Three electrons in a double well, in one dimension

Three electrons (ħ = m = 1) move in the continuum on the whole line, in the potential v(x) = −6 exp(−(x + 1)²) − 7 exp(−(x − 1)²). They have the softened Coulomb repulsion w(r) = 1/√(r² + 0.0625). E is the lowest doublet, and E′ the lowest quartet.

Bounds, including those on v, orbital energies and Onsager's cost, are rounded outwards (lower ones down, upper ones up). Gaps come from the printed numbers.

Cutting the line at ±6 with Neumann conditions can only lower E, and v ≥ −0.001 outside. With one, two or three electrons out there, their repulsion dropped and the rest bounded as below, the energy is at least −10.022 − 0.001 = −10.023, −5.705 − 2 × 0.001 = −5.707 or −3 × 0.001 = −0.003. So a lower bound for |x| < 6 holds on the whole line, up to −10.023.

Inside the cuts, orbitals 1 to 5 have energies of at least −5.705, −4.786, −3.107, −1.685, −0.406. Dropping w gives E ≥ −2 × 5.705 − 4.786 = −16.196.

Onsager: w is positive definite, so the three electrons with countercharges 0.8 and 1 at −1 and 1 have energy ≥ 0, self-terms included. In place of their repulsion, v gains 0.8w(|x + 1|) + w(|x − 1|), at a cost of ½(3 + 0.8² + 1²)w(0) + 0.8w(2) ≤ 9.677. The new levels inside the cuts give E ≥ −2 × 2.987 − 2.130 − 9.677 = −17.781, worse than dropping w.

A preliminary trial state gives E ≤ −12.83. Bazley's inequality w ≥ P[P(w + c)⁻¹P]⁻¹P − c holds for any projection P and shift c > 0. If P keeps the orbital products with energy under the cutoff −12.83 + 3c, all others stay at or above −12.83, and a finite matrix gives the bound. Projected singly, the pairs in the orbitals (1,1,2), even or odd under exchange, would trade means for harmonic means:
pair | number | ⟨w⟩ | 1/⟨1/(w + 0.5)⟩ − 0.5
(1,1) even | 1 | 1.969 | 1.502
(1,2) odd | 1.5 | 0.986 − 0.317 ≈ 0.669 | 0.605
(1,2) even | 0.5 | 0.986 + 0.317 ≈ 1.303 | 0.900
First order is about −16.196 + 1.969 + 1.5 × 0.669 + 0.5 × 1.303 ≈ −12.572. The cutoff −11.33 keeps twelve doublets and gives −13.060. The best trial state's main configurations in the first eight orbitals have these uncertified weights.
orbitals | energy | in that matrix's lowest state | in the best trial state
(1,1,2) | −2 × 5.705 − 4.786 = −16.196 | 0.9520 | 0.9233
(1,1,3) | −2 × 5.705 − 3.107 = −14.517 | 0.0254 | 0.0287
(1,2,3) | −5.705 − 4.786 − 3.107 = −13.598 | 0.0102 | 0.0103
(1,1,4) | −2 × 5.705 − 1.685 = −13.095 | 0.0070 | 0.0099
(2,3,3) | −4.786 − 2 × 3.107 = −11.000 | left out | 0.0067
(1,2,4) | −5.705 − 4.786 − 1.685 = −12.176 | 0.0038 | 0.0067
(1,2,5) | −5.705 − 4.786 − 0.406 = −10.897 | left out | 0.0035
all others | – | 0.0016 | 0.0109

Rayleigh–Ritz with walls at ±6 gives upper bounds, and gaps are relative to w's effect, 3.35.
c | cutoff | Neumann states | lower | upper | gap | time
0.5 | −11.33 | 12 | −13.06 | −12.74 | 9.6% | 30 ms
1 | −9.83 | 29 | −12.96 | −12.80 | 4.8% | 30 ms
2 | −6.83 | 89 | −12.901 | −12.831 | 2.1% | 40 ms
3 | −3.83 | 217 | −12.879 | −12.839 | 1.2% | 60 ms
5 | 2.17 | 757 | −12.861 | −12.845 | 0.48% | 0.26 s
So −12.861 ≤ E ≤ −12.845. The trial state has ⟨Σw⟩ ≈ 3.10 and largest natural occupations 1.965, 1.000, 0.028, 0.005, with 1.16 and 1.84 electrons nearest to x = −1 and 1.

The same method encloses the other state.
state | bound without w (inside the cuts) | main orbitals and weight | lower | upper | minus E
lowest quartet | −13.598 | (1,2,3), 97% | −11.2691 | −11.2663 | [1.5759, 1.5947]

Other repulsions give:
w | E | E′ − E
0.1/√(r² + 0.0625) | [−15.83547, −15.83499] | [2.47906, 2.47961]
0.25/√(r² + 0.0625) | [−15.3095, −15.3069] | [2.30895, 2.31189]
0.5/√(r² + 0.0625) | [−14.4617, −14.4544] | [2.0427, 2.0525]
1.5/√(r² + 0.0625) | [−11.395, −11.350] | [1.1778, 1.2313]